Rotational levels of ⁹Be¹²⁷I up to J = 80

For the ²Σ⁺ state of ⁹Be¹²⁷I, with electron spin ignored, let ρ = r/(2.214 Å) > 0 be the scaled bond length and z = 1 − 1/ρ. At rotational quantum number J, in cm⁻¹,

H_J = 0.4087(−d²/dρ² + J(J + 1)/ρ²) + V, V = 214700z² − 177000z³ − 210000z⁴ − 234000z⁵ + 3900000z⁶.

The constant B = 0.4087 belongs to the reduced mass 8.4146 u. V was fitted to CCSD(T)/def2-TZVPP energies from 1.91 to 2.67 Å (rms error 3 cm⁻¹ about its unrounded minimum) and made to keep a single well outside that range; the rounded numbers define H_J.

Bound the lowest eigenvalue E(J) for J ≤ 80, and the rotational constant B₀ = 0.4087⟨1/ρ²⟩ of the J = 0 state. All claims are about this model, not about experiment.

Bounds, including the coefficients of linear ones, the range of B₀'s percentage change and any figure marked "at least", are rounded outwards (lower ones down, upper ones up). Gaps and percentages come from the printed numbers.

By Sturm's theorem V ≥ 167500z² for all z < 1. The right side is Kratzer's potential, 167500/ρ² − 335000/ρ + 167500. Its 1/ρ² term joins the centrifugal one, leaving a Coulomb problem at any J. With g = 167500/0.4087 = 409836.066 and n = ½ + √(g + (J + ½)²),

E(J) ≥ 167500·(1 − g/n²).

At J = 0, n = 640.684595 and E ≥ 261.4; at J = 80, n = 645.725787 and E ≥ 2862.5. The curve 167000z², also under V and with its own g = 408612.674, gives a lower bound β on the next level when n is raised by 1.

Trial functions ρ^p exp(−bρ) have rational moments. For J = 0 take p = 723.6 and b = 722, so that (1447.2 − k)⟨zᵏ⁺¹⟩ = (3.2 − 2k)⟨zᵏ⟩ + k⟨zᵏ⁻¹⟩ and ⟨z⟩ = 0.00221, ⟨z²⟩ = 0.000693302, ⟨z³⟩ = 2.68×10⁻⁶, ⟨z⁴⟩ = 1.43×10⁻⁶, ⟨z⁵⟩ = 2.64×10⁻⁹ and ⟨z⁶⟩ = 4.96×10⁻⁹. The kinetic energy is 0.4087·722²/1446.2 = 147.316 and ⟨V⟩ = 148.852 − 0.474 − 0.301 − 0.001 + 0.019. The sum ε, rounded up below, is an upper bound, and with the variance σ² Temple's lower bound is ε − σ²/(β − ε).

J | Kratzer's bound | p | b | ε | σ² | β | Temple's bound
0 | 261.4 | 723.6 | 722 | 295.42 | 63.1 | 781.1 | 295.28
20 | 432.5 | 722.2 | 720 | 466.28 | 64.2 | 951.3 | 466.14
40 | 927.4 | 721.9 | 718 | 961.05 | 63.8 | 1444 | 960.91
60 | 1740.5 | 719.65 | 713 | 1775.17 | 64.7 | 2253.3 | 1775.02
80 | 2862.5 | 716.5 | 706 | 2901.10 | 66.1 | 3369.9 | 2900.95

At J = 80 the gap between the bounds, relative to the rotational energy 2606, is 1.5% with Kratzer's curve (200 ms) and 0.0058% with Temple's (60 ms, given β). Mixing in the powers ρ^(p−2) to ρ^(p+2) gives [2901.056322, 2901.056364], or 1.6×10⁻⁶% (4 ms, given β, p and b), and with ρ^(p−4) to ρ^(p+4) the gap is 3.8×10⁻⁸% (6 ms). Those nine functions give 295.376140 ≤ E(0) ≤ 295.376141, 466.242464 ≤ E(20) ≤ 466.242465, 961.010127 ≤ E(40) ≤ 961.010128, 1775.123578 ≤ E(60) ≤ 1775.123579 and 2901.056357 ≤ E(80) ≤ 2901.056358.

H_J is linear in λ = J(J + 1), so E is a minimum of linear functions and concave in λ. It lies above the chord from λ = 0 to 6480, and below the line given by the J = 0 trial function, whose ⟨1/ρ²⟩ is 1444²/(1447.2·1446.2). For all 81 values of J at once,

295.376 + 0.402111λ ≤ E(J) ≤ 295.42 + 0.407176λ.

At J = 40 (λ = 1640) this reads 954.83804 ≤ E ≤ 963.18864. The chord loses 6.2 there, against 34 for Kratzer's curve.

B₀ is the slope at λ = 0, so it lies between the slopes of the chords on either side. The operator is just as well defined for the unphysical λ = ±¼. Thirteen functions give E ≥ 295.274352983 at λ = −¼, E ≤ 295.376140998 at 0 and E ≥ 295.477928914 at ¼, so 0.40715166 ≤ B₀ ≤ 0.40715206. Zero-point motion thus changes the rotational constant of ⁹Be¹²⁷I by −0.3789% to −0.3787%. Dunham's first-order estimate, with ω = 2√(0.4087·214700) and a₁ = −177000/214700 − 2, is B + 3B²(1 + a₁)/ω = 0.40715687, too high by at least 4.8×10⁻⁶.

Concavity also makes the rigid rotor E(0) + B₀λ an upper bound. Its certified excess, beside the usual centrifugal estimate (0.4087²/214700)λ², is:

J | excess | estimate
20 | [0.13737, 0.13755] | 0.137238
40 | [2.09473, 2.09540] | 2.09250
60 | [10.4276, 10.4292] | 10.42172
80 | [32.6625, 32.6652] | 32.66835

At J = 80 the estimate is too high by at least 0.0031.

Gaps and ratios use the printed bounds unless stated. Intermediate decimals and uncertified values are each rounded from full precision.